SU(4) electrons at fillings 2/5, 9/10 and 5/2 of bilayer graphene's N = 2 Landau level, between two metal gates

Electrons with four degenerate flavours on the infinite plane are confined to bilayer graphene's N = 2 Landau level, with ν particles per flux quantum. Lengths are in magnetic lengths ℓ, and energies in e²/ℓ. Metal planes lie at distance 1 on both sides. The pair potential is v(r) = Σⱼ (−1)ʲ/√(r² + 4j²), summed over all integers j, with transform v̂(k) = 2π tanh(k)/k. The level's form factor is F = 1 − (1/2)x + (1/16)x², with x = k². We bound ε, the least interaction energy per particle less the uniform mean field, over all flavour states, in this projected model.

Bounds are rounded outwards: lower ones and their terms down, and upper ones (the trial states' energies) up. Gaps and percentages come from the printed numbers.

The guiding centres Rⱼ have a structure factor s = ⟨|Σⱼ exp(ik·Rⱼ)|²⟩/N ≥ 0, averaged over angles and without the mean density's peak. Write x = k² and [f] = ∫s f exp(−x/2) dx. A particle has on average aₘ = 2ν − 2(−1)ᵐ + [Lₘ] ≥ 0 partners of relative angular momentum m, with Laguerre's Lₘ(x). Swapping a pair's flavours gives −(−1)ᵐ, so the SU(4) generators' structure factor, also nonnegative, has moments [Lₘ]′ = 15/2 − (5/4)aₘ for even m and −15/2 + (3/4)aₘ for odd m. Pairs of holes can't be negative in number either, so aₘ ≥ 20 − 40/ν for odd m and 12 − 24/ν for even m. With U = (1 − (1/2)x + (1/16)x²)² v̂/(4π), ε = ε₀ + [U]/2, where ε₀ = −½∫U exp(−x/2) dx = −0.15702, rounded down. Since s ≥ 0, any W ≤ U has [W] ≤ [U], and any Y ≥ 0 has [Y] ≥ 0. A certificate is a W whose moment the constraints bound from below. Interval arithmetic proves each inequality for all x > 0.

ν = 2/5.
W = 0.0785L₀ + 0.0405L₁ + 0.0284L₂ + 0.0119L₄ + 0.001L₅ = 0.1603 − 0.1499x + 0.1098x²/2 − 0.0576x³/6 + 0.0169x⁴/24 − 0.001x⁵/120 ≤ U

x | 0.5 | 1 | 2 | 2.7 | 4 | 6.7 | 9.4 | 15
U | 0.2524 | 0.1205 | 0.0196 | 0.0032 | 0 | 0.0397 | 0.5393 | 7.377
W | 0.0979 | 0.0564 | 0.0143 | 0.0031 | −0.0036 | 0.0396 | 0.5148 | 7.185

So [W] = 0.1546 − 0.3206ν + 0.0785a₀ + 0.0405a₁ + 0.0284a₂ + 0.0119a₄ + 0.001a₅, and ε ≥ −0.15702 + 0.01318 = −0.14384.

ν = 9/10. No short certificate was found that gains much.

ν = 5/2. No short certificate was found that gains much.

Upper bounds come from Hartree–Fock states with full flavours and one partly filled. Uniform occupation f of a flavour gives its particles fε₀. Three crystals that converged poorly are left out.

State | ν = 2/5 | ν = 9/10 | ν = 5/2
uniform occupation | −0.0628 | −0.1413 | −0.1413
stripes | −0.1072 (period 4) | −0.1445 (period 5.5) | −0.1489 (period 4)
triangular Wigner crystal | −0.1163 | −0.1451 (of holes) | −0.1497
triangular crystal of 2-particle bubbles | −0.1013 | – | −0.1486
triangular crystal of 3-particle bubbles | −0.0817 | – | −0.1466

Optimized lower bounds follow, first from the pair constraints up to a given m, and last with one group of them left out.

Constraints | ν = 2/5 | ν = 9/10 | ν = 5/2 | Time
s ≥ 0 alone | −0.1571 | −0.1571 | −0.1571 | –
m ≤ 1 | −0.1569 | −0.1571 | −0.1571 | 0.06 s
m ≤ 3 | −0.1528 | −0.1571 | −0.1571 | 0.1 s
m ≤ 5 | −0.1438 | −0.1571 | −0.1571 | 0.1 s
m ≤ 7 | −0.1438 | −0.1570 | −0.1571 | 0.1 s
m ≤ 11 | −0.1437 | −0.1569 | −0.1571 | 0.2 s
m ≤ 15 | −0.1433 | −0.1569 | −0.1571 | 0.3 s
m ≤ 19 | −0.1433 | −0.1569 | −0.1571 | 0.3 s
m ≤ 19 without aₘ ≥ 0 | −0.1571 | −0.1571 | −0.1571 | –
m ≤ 19 without the flavour channel | −0.1433 | −0.1569 | −0.1571 | –
m ≤ 19 without hole pairs | – | – | −0.1571 | –

With gaps relative to the best trial energy:
At ν = 2/5, −0.1433 ≤ ε ≤ −0.1163 (23%); at maximal polarization, the pair constraints of the one partly filled flavour give ε ≥ −0.1427.
At ν = 9/10, −0.1569 ≤ ε ≤ −0.1451 (8.1%); at maximal polarization, the pair constraints of the one partly filled flavour give ε ≥ −0.1452.
At ν = 5/2, −0.1571 ≤ ε ≤ −0.1497 (4.9%); at maximal polarization, the pair constraints of the one partly filled flavour give ε ≥ −0.1566.

The first amplitudes at the relaxations' optima are uncertified, and 0 means under 0.0005. They're left out for ν = 9/10 and ν = 5/2.

m | 0 | 1 | 2 | 3 | 4 | 5 | 6 | 7
pseudopotential Vₘ | 0.208 | 0.123 | 0.0808 | 0.0318 | 0.0313 | 0.0120 | 0.00595 | 0.00318
ν = 2/5: aₘ with pair constraints | 0 | 0 | 0 | 2.79 | 0 | 0 | 3.77 | 0
in the best trial state | 0 | 0.58 | 0 | 2.01 | 0 | 2.11 | 0 | 1.28